Pairing of 45 active electrons in shells of a spherical metal cluster: quasi-spin bounds

Above twelve frozen levels, the model keeps four levels (3p, 1j, 2g, 3d) at ε = 0, 1.7, 1.8, 3.3 (in model units), with room for 3, 15, 9, 5 time-reversed pairs. Of the 45 electrons, one in 3d stays unpaired (seniority 1), and its fixed energy 3.3 is left out. With p_j pairs in level j, and S₊ = Σ S_j₊ creating a pair in any state,
H = 3.4 p₂ + 3.6 p₃ + 6.6 p₄ − G S₊S₋, G = 0.15.
Bound the lowest energy E in this sector.

Bounds are rounded outwards (lower ones down, upper ones up), and the terms that go into them to the safe side. Gaps come from the printed numbers, unless stated otherwise.

Blocking leaves Ω = 3, 15, 9, 4 places for 22 pairs. The levels are quasi-spins 3/2, 15/2, 9/2, 2, with S_j₊S_j₋ = p_j(Ω_j − p_j + 1). The Fermi sea p = (3, 15, 4, 0) gives E ≤ 65.4 − 0.15·(3·1 + 15·1 + 4·6) = 59.1. The total quasi-spin is ≤ 31/2, so its Casimir gives S₊S₋ ≤ 22·10 = 220 and E ≥ 65.4 − 0.15·220 = 32.4. The state φ that attains 220 fills each level to 22/31, and has energy (22/31)·109.8 − 33 ≤ 44.93.

Schur complement. The state φ draws 22 of 31 places without replacement, so its energy variance is (22·9/30)·[464.28/31 − (109.8/31)²] ≤ 16.048. Orthogonal to φ the quasi-spin is ≤ 29/2, so S₊S₋ ≤ 21·9 and H ≥ 65.4 − 0.15·189 = 37.05. With φ's energy rounded down, the lower root of (44.922 − E)(37.05 − E) = 16.048 gives E ≥ 35.36.

Cauchy–Schwarz. Here the hole ordering S₊S₋ = S₋S₊ + 13 does better. With weights w = 0.07, 0.48, 0.28, 0.17 of sum 1, S₋S₊ ≤ Σ S_j₋S_j₊/w_j, so H ≥ Σ f_j(p_j) − 1.95 with convex f_j:
f₁ = −(0.15/0.07)(p + 1)(3 − p), increments −2.14, 2.14, 6.43
f₂ = 3.4 p − (0.15/0.48)(p + 1)(15 − p), increments −0.66, −0.04, 0.59, 1.21, …, 8.09
f₃ = 3.6 p − (0.15/0.28)(p + 1)(9 − p), increments −0.15, 0.92, 1.99, 3.06, …, 8.42
f₄ = 6.6 p − (0.15/0.17)(p + 1)(4 − p), increments 4.84, 6.60, 8.36, 10.13
The 22 smallest increments end at 6.28 (next: 6.43) and give p = (2, 12, 7, 1), so E ≥ −6.429 + 28.612 + 16.628 + 1.305 − 1.95 ≥ 38.16.

Two-level pieces. Write H as a sum of three pieces, each with one step of the spectrum and a share of G, so that E is at least the sum of their minima. With q pairs above level k, a piece is tridiagonal in q, for two quasi-spins that Perron–Frobenius makes maximal.
k | piece | quasi-spins | q | lowest ≥
1 | 3.4 q − 0.0225 S₊S₋ | 3/2, 14 | 19 to 22 | 60.182
2 | 0.2 q − 0.0105 S₊S₋ | 9, 13/2 | 4 to 13 | −0.668
3 | 3 q − 0.117 S₊S₋ | 27/2, 2 | 0 to 4 | −19.438
Piece 1 has diagonal (60.2575, 63.86, 67.5525, 71.335) and off-diagonal −0.0225·(√540, √672, √462). Shifted by −60.182, its pivots are 0.0755, 0.0571, 1.42, 11 > 0.
Piece 3 has diagonal (−15.444, −14.667, −13.422, −11.709, −9.528) and off-diagonal −0.117·(√528, √882, √960, √684). Shifted by 19.438, its pivots are 3.99, 2.96, 1.94, 0.951, 0.066 > 0.
Summing all three, E ≥ 40.07.

Barta. No off-diagonal element of H is positive, so E is at least the least local energy Hψ/ψ of any ψ > 0. With the amplitude Π x_j^p_j on each placement of the 22 pairs, Hψ/ψ = Σ 2ε_j p_j − G[22 + (Σ p_j/x_j)(Σ (Ω_j − p_j) x_j)]. For x = 1, 0.587, 0.559, 0.276, the five lowest of the 130 fillings p and the highest are
(0, 9, 9, 4): 89.4 − 0.15·(22 + 45.9252·6.522) ≥ 41.171
(3, 6, 9, 4): 79.2 − 0.15·(22 + 43.8144·5.283) ≥ 41.179
(3, 10, 9, 0): 66.4 − 0.15·(22 + 36.136·4.039) ≥ 41.207
(3, 11, 8, 0): 66.2 − 0.15·(22 + 36.0507·4.011) ≥ 41.210
(3, 12, 7, 0): 66 − 0.15·(22 + 35.9653·3.983) ≥ 41.212
(0, 15, 7, 0): 76.2 − 0.15·(22 + 38.07603·5.222) ≥ 43.075
So E ≥ 41.171.

The projected BCS state (S₁₊ + 0.55 S₂₊ + 0.53 S₃₊ + 0.25 S₄₊)²²|blocked⟩/22! has a squared norm of about 3.02×10⁻⁵, the t²² coefficient of (1 + t)³ (1 + 0.3025 t)¹⁵ (1 + 0.2809 t)⁹ (1 + 0.0625 t)⁴. It has ⟨p⟩ ≈ 2.73, 11.2, 6.60, 1.46 and, from unrounded values, Σ 2ε_j⟨p_j⟩ ≤ 71.50421 and ⟨S₊S₋⟩ ≥ 199.06462, so E ≤ 71.50421 − 0.15·199.06462 ≤ 41.6446. Barta's least and greatest local energies Hψ/ψ for a converged ψ > 0 (130 components, 10 ms) give 41.6406 ≤ E ≤ 41.6407, with ⟨p⟩ ≈ 2.73, 11.2, 6.57, 1.49. That upper bound is a gain of 17.4593 on the sea, of which this projected state misses 0.022%.

The column G = 0.15 gives the gap from each lower bound above to 41.6407, as a share of that gain. The other two use their own gains, and retuned, unrounded bounds.
method | G = 0.0375 | G = 0.15 | G = 0.6 | time
Casimir | 157% | 53% | 12% | <1 ms
Schur | 161% | 36% | 1.2% | <1 ms
Cauchy–Schwarz | 57% | 20% | 15% | 50 ms
two-level pieces | 31% | 9.0% | 0.71% | 20 ms
Barta | 8.9% | 2.7% | 0.13% | 10 ms